The occupation of π₅ in 2-hydroxyfuran from density matrices under an energy cap

2-Hydroxyfuran, C₄H₄O₂, is the planar ring O–C(OH)–CH–CH–CH, numbered 1 to 5 in that order, with O6 on C2. The ring atoms lie on a circle in the yz plane, with z pointing from its centre to O1 and numbers increasing from +z towards +y, and outside bonds are radial (120° angles within substituents, O–H turned towards the next ring atom). It has O1–C2 = 1.32, C2–C3 = 1.39, C3–C4 = 1.43, C4–C5 = 1.37, C5–O1 = 1.36, C2–O6 = 1.33, O–H = 0.97 and C–H = 1.09 Å. Ĥ is the Coulomb Hamiltonian of 8 π electrons (36 more are frozen) in 6 orbitals: π₁² π₂² π₃² π₄² of Hartree–Fock (RHF) in cc-pVDZ, and the 2 virtual π combinations closest to the STO-3G space. Its rounded integrals define a finite-basis problem, not the continuum one. Energies are in mEh, with totals counted from E(RHF) = −303.493 Eh. The Fock levels are π₁ −668 (45% on O1), π₂ −565 (68% on O6), π₃ −390 (39% on C4), π₄ −289 (35% on C5), π₅ 266 (34% on C2) and π₆ 358 (35% on C4). Percentages are uncertified weights of orbitals on atoms and, below, of vectors in excitations i → a of the RHF determinant (only the largest are listed).

ψ is the lowest of 105 ¹A′ states (in Cs), and A is the occupation of π₅, the number of electrons in that orbital. Operators are projected on these states. Enclose ⟨A⟩ in ψ by semidefinite programs over the 372 elements of the one- and two-electron density matrices, given the electron number N, the spin S and an upper bound U on the energy. Bounds are rounded outwards. Widths are taken from the printed bounds; other table entries, intermediate steps and diagnostics use unrounded values.

The one-electron matrix of A has the rounded eigenvalues 0 (×5), 1. Filling the unrounded ones from either end with 4 pairs gives A₋ = 0 ≤ A ≤ A₊ = 2. Every state has ⟨O†O⟩ ≥ 0 for O ~ aa (D), a†a† (Q) and a†a (G), and ⟨O†O + OO†⟩ ≥ 0 for aaa (T1) and a†aa (T2). For O ~ a†a that keep its spin and spatial symmetry, the eigenstate ψ also obeys 15 Brillouin equations ⟨[Ĥ, O]⟩ = 0 (B) and, being the lowest, stability, ⟨[O†, [Ĥ, O]]⟩ ≥ 0 (St). So ⟨A⟩ lies between the extremes of A over all density matrices that pass these tests and have ⟨Ĥ⟩ ≤ U; no gap is needed. With U = −46.99, from full CI, verified dual solutions give these intervals, whose widths are in units of 0.0679, the distance from RHF's 0 to the uncertified true 0.0679:
conditions | largest block | seconds | energy ≥ | ⟨A⟩ | width
D and occupations ≤ 2 | 21 | 0.089 | −2437 | [A₋, A₊] | 29
DQ | 21 | 0.17 | −90 | [0.00, 0.43] | 6.3
DQG | 36 | 0.37 | −49.9 | [0.035, 0.123] | 1.3
DQG + B | 36 | 0.35 | −49.9 | [0.035, 0.123] | 1.3
DQG + T1 + T2 | 216 | 8.1 | −47.010 | [0.0644, 0.0714] | 0.10
DQG + T1 + T2 + B | 216 | 6.4 | −47.010 | [0.0645, 0.0714] | 0.10

B removes under 3% of the DQG width. It cannot raise the energy bound, since the relaxed set is closed under orbital rotations. T1 and T2 take the distance from that bound to U from 2.91 to 0.02, for which a square-root law predicts a width of 0.088×√(0.02/2.91) ≈ 0.0073; it is 0.007. Keeping occupations between 0 and 2, DQG + B gives [0.03, 0.14] without D, [0.01, 0.26] without Q and [0.00, 0.43] without G.

On states of this N and S, with the squares O†O sorted by O's spin, the DQG certificates read, with rounded multipliers, A − 0.035 ⪰ 0.00502(U − Ĥ) + squares, whose mean in ψ includes 31% from singlet G, 24% from triplet G and 19% from singlet Q; and 0.123 − A ⪰ 0.0101(U − Ĥ) + squares, whose mean in ψ includes 36% from singlet G, 21% from singlet Q and 20% from singlet D. DQG's extreme one-electron density matrices (uncertified) differ most in:
element | of A | at the minimum | in ψ | at the maximum
π₅ | 1 | 0.036 | 0.068 | 0.122
π₄ | 0 | 1.961 | 1.935 | 1.891
π₃ | 0 | 1.970 | 1.960 | 1.942
π₄–π₅ | 0 | 0.014 | 0.028 | 0.040
The minimum has |⟨[Ĥ, O]⟩| = 5.7 for the rotation of π₄ into π₅, and a violated doublet T2 condition, led by a†(π₄) a(π₃) a(π₅). The maximum has |⟨[Ĥ, O]⟩| = 7.9 for the rotation of π₄ into π₅, and a violated doublet T2 condition, led by a†(π₄) a(π₃) a(π₅).

Looser caps give these intervals, beside the extremes over genuine states under the same cap:
cap U | all ¹A′ states (uncertified) | DQG | DQG + B | DQG + B + St
none | – | [A₋, A₊] | [A₋, A₊] | [A₋, 1.79]
0 (RHF) | [0.00, 0.37] | [A₋, 0.39] | [A₋, 0.39] | [A₋, 0.39]
−45.7 (CISD) | [0.043, 0.100] | [0.03, 0.14] | [0.03, 0.14] | [0.03, 0.14]
−46.99 (full CI) | [0.0655, 0.0703] | [0.035, 0.123] | [0.035, 0.123] | [0.035, 0.123]

With no cap, B and St leave 90% of DQG's interval, and B alone 100%.